A moment bootstrap for the t–J model on the triangular lattice at n = 2/3

Spin-½ electrons move on an infinite two-dimensional lattice, and the operators c are projected so that no site is doubly occupied. The bond vectors, in the lattice basis, are (1,0), (0,1), (1,1). Each site has six bonds.

  H = Σ_bonds [−t T_ij + J(S_i·S_j − (1/4) n_i n_j)],

with T_ij = Σ_σ (c†_iσ c_jσ + h.c.), n_i = n_i↑ + n_i↓ and S_i the spin at i. Here t = 1 and J = 0.5. There are n = 2/3 electrons per site, and e is the ground-state energy per site. Which families of operators raise the lower bound on e most?

Bounds on e are rounded outwards (lower ones down, upper ones up), and a tiny safety margin can shift even round values. Gaps and percentages come from the rounded bounds.

For any operators O_a, the matrix ⟨O_a† O_b⟩ is positive semidefinite. The expectation values (moments) of a ground state averaged over the symmetries of H obey this. So the least energy of all symmetric moments that do, and that have the given density, is a lower bound, which a sum of squares certifies. Sites are named by position, so 10 is the site at (1,0). The equation of motion
  [c↑(11), H] = −[c↑(00) + c↑(01) + c↑(10) + c↑(12) + c↑(21) + c↑(22)] − 0.125 [n(00) + n(01) + n(10) + n(12) + n(21) + n(22)] c↑(11) + 0.25([S(00) + S(01) + S(10) + S(12) + S(21) + S(22)]·σ c(11))↑ + 0.5 n(11) [c↑(00) + c↑(01) + c↑(10) + c↑(12) + c↑(21) + c↑(22)] − (S(11)·σ [c(00) + c(01) + c(10) + c(12) + c(21) + c(22)])↑
suggests which O to try, with σ the Pauli matrices.

Positive density matrices on single bonds, kept throughout, give e ≥ −2.5001. At that optimum the amplitudes g = ⟨c†_i↑ c_j↑⟩ around a site have Σg² = 6 × 0.167² ≈ 0.167, within Pauli's limit ⟨n↑⟩(1 − ⟨n↑⟩) = 0.333 × 0.667 ≈ 0.222. Operators are taken from windows: those of radius 0 to 4, counted in bonds, around the sites 00 01 hold 2, 10, 24, 44 and 70 sites. Taking as O every c_i and c†_i in the largest window gives −2.0057. That optimum has Σg² = 6 × 0.112² ≈ 0.075. The site is empty, spin up or spin down with probabilities 0.333, 0.3335 and 0.3335, and Cauchy–Schwarz limits Σg² to 0.333 × 0.3335 ≈ 0.111. With windows of radius 0, 1, 2, 3 and 4 this bound is −2.5001, −2.0915, −2.0345, −2.0159 and −2.0057.

Upper bounds come from trial states. Uncorrelated sites, filled at random, have energy −1/6. A Fermi sea with one fixed spin direction on each site in a quadrupled cell (a net spin of 0.08 per site, densities that differ by up to 0.46 on equivalent sites) gives e ≤ −0.8048. Separate strips holding 5/6 of the bonds, in matrix-product states of bond dimension 120, give e ≤ −1.1945. A gap is the distance from a lower bound to −1.1945, relative to the energy −1/6 + 1.1945 ≈ 1.0278 gained over the uncorrelated sites.

Each round now tries every remaining family and keeps the best. One-site operators fill the window of radius 2, and the others that of radius 1, which has 19 bonds. Here a pair i, j is a bond; a triple i, j, k is any three connected sites; l is two bonds from i; ñ_i = n_i − 2/3. Adjoints and all spin components are included. The 5-site ρ is the density matrix of the sites 00 01 02 11 12. A ground state also has ⟨[H, O]⟩ = 0, which is tried for number-conserving O of low degree whose equation needs no new moments. Each entry is the rise of the rounded lower bound, in percent of the distance 0.8112 from −2.0057 to the upper bound, and 0 stands for anything under 0.05.
family | new moments at first | round 1 | round 2 | round 3
{n_i, S_i, c†_i c_j} | 101 | 36.9 | 0.2 | 0.6
c_i c_j | 30 | 0 | 0.1 | 0
ñ_i c_j | 105 | 17.1 | 1.5 | 1.9
S_i c_j | 145 | 66.5 | kept | kept
S_i S_j | 40 | 18.5 | 0 | 0
c_i c_j c_k | 443 | 0 | 0 | 0
c_i c_l | 49 | 0 | 0 | 0.1
S_i c_l | 222 | 2.7 | 3.0 | kept
5-site ρ | 263 | 46.5 | 2.0 | 1.0
⟨[H, O]⟩ = 0 | 0 | no equations | no equations | no equations
Most of what 5-site ρ offered in round 1 is also supplied by S_i c_j. Most of what {n_i, S_i, c†_i c_j} offered in round 1 is also supplied by S_i c_j.

In the ladder each row adds to those above it. The last columns are some uncertified means at one optimum. Sums and limits use their unrounded values.
added | moments | largest matrix | seconds for this solve alone | lower bound | gap | T_ij | S_i·S_j | n_i n_j | Σg² | its Cauchy–Schwarz limit
bonds only | 4 | 2 | <0.1 | −2.5001 | 127% | 0.667 | −0.250 | 0.333 | 0.167 | 0.111
c_i | 32 | 70 | <0.1 | −2.0057 | 79% | 0.447 | −0.332 | 0.443 | 0.075 | 0.111
S_i c_j | 177 | 108 | 0.5 | −1.4663 | 26% | 0.373 | −0.120 | 0.447 | 0.052 | 0.111
S_i c_l | 470 | 146 | 2 | −1.4417 | 24% | 0.370 | −0.104 | 0.465 | 0.051 | 0.111
ñ_i c_j | 693 | 184 | 6 | −1.4265 | 23% | 0.370 | −0.106 | 0.415 | 0.051 | 0.111
all the others at once | 1347 | 184 | 9 | −1.4256 | 22% | 0.370 | −0.106 | 0.416 | 0.051 | 0.111
A spin with six neighbours has Σ_j S_i·S_j ≥ −2. In the row 'c_i', a site holds a spin with probability 0.667, which allows −1.334, yet the sum is −1.994. The later rows respect this to 0.01.

From the bound −1.4265 after round 3, leaving out S_i c_j costs 0.4364; c_i costs 0.2993; S_i c_l costs 0.0275; ñ_i c_j costs 0.0152.

The gap 0.2311 of the best bound splits among the terms of H by the difference of their uncertified means:
term | coefficient per site | mean in the bound | in the best trial state | part of the gap
T_ij | −3 | 0.370 | 0.305 | 0.195
S_i·S_j | 1.5 | −0.106 | −0.081 | 0.038
n_i n_j | −0.375 | 0.416 | 0.420 | −0.002

Result: −1.4256 ≤ e ≤ −1.1945, a gap of 22%. The best mean-field energy found, −0.8048, is too high by 0.3897 to 0.6208.